Two electrons in a prolate quantum dot

Two electrons in a trap with frequencies 1.2, 1.2 and 1 have the relative Hamiltonian H = p² + ¼[1.44(x² + y²) + z²] + λ/r on ℝ³, in oscillator units, with λ = 2. E₁ ≤ E₂ ≤ … are its singlet levels that are odd in z, with angular momentum 1 about that axis.

Bounds, including ρ, are rounded outwards (lower ones down, upper ones up). Gaps come from the printed numbers.

At λ = 0, the levels (i + ½) + 1.2(j + 1), with i odd and j = 1, 3, …, begin with 3.9 at (1, 1), 5.9 at (3, 1), 6.3 at (1, 3), 7.9 at (5, 1) and 8.3 at (3, 3). The tangent 2/r ≥ 3/2.65 − r²/2.65³ takes 0.21494 off each squared trap frequency, leaving modes 0.8860 and 1.1068. So E₁ ≥ 4.674 from 1.1321 + 1.5 × 0.8860 + 2 × 1.1068 and E₂ ≥ 6.446 from 1.1321 + 3.5 × 0.8860 + 2 × 1.1068.

Trial functions are rᵏ Y(l, m = 1) exp(−0.275r²), with θ the angle from the z axis and |l| ≤ k ≤ D. H sends rᵏ to [l(l + 1) − k(k + 1)]rᵏ⁻² + λrᵏ⁻¹ + (1.1k + 1.65)rᵏ + (0.0575 − 0.11 cos²θ)rᵏ⁺², and between l = 2, 4 and 6, cos²θ has diagonal 3/7, 37/77, 27/55 and couplings √(8/147) and √(280/4719).

Levels rise with λ, and if Eₙ₊₁ ≥ ρ, a state with mean η < ρ and variance σ² proves Eₙ ≥ η − σ²/(ρ − η). So start from E₅ ≥ 8.3, and raise λ while the Ritz value of E₄ (D = 28) stays under that.
λ | Ritz values just below η | η − σ²/(ρ − η) | from here on
1.1 | 4.38, 6.30, 6.72 | 8.25501 − (7.84×10⁻²⁵)/(8.3 − 8.25501) | E₄ ≥ 8.255

At λ = 2, take ρ = 8.255. On the lowest three Ritz vectors, each negative eigenvalue μ of H − ρ against (H − ρ)² gives one of Lehmann's lower bounds ρ + 1/μ, from E₃ down. E₁'s gap is relative to its Coulomb shift 0.866.
D | functions | E₃ | E₂ | E₁ | σ² for E₁ | gap | time
4 | 4 | [7.044, 7.088] | [6.596, 6.678] | [4.76606, 4.76662] | 0.0019 | 0.065% | 6 ms
6 | 9 | [7.0631, 7.0644] | [6.6144, 6.6175] | [4.7661452, 4.7661505] | 1.8×10⁻⁵ | 0.00061% | 9 ms
8 | 16 | [7.063986, 7.064002] | [6.616215, 6.616262] | [4.766147426, 4.766147461] | 1.2×10⁻⁷ | 4.0×10⁻⁶% | 10 ms
For E₁ alone, ρ = 6.446 would have served too. E₁'s trial state has weights 0.9895, 0.0104 in l = 2, 4, and under 0.0001 in each other l.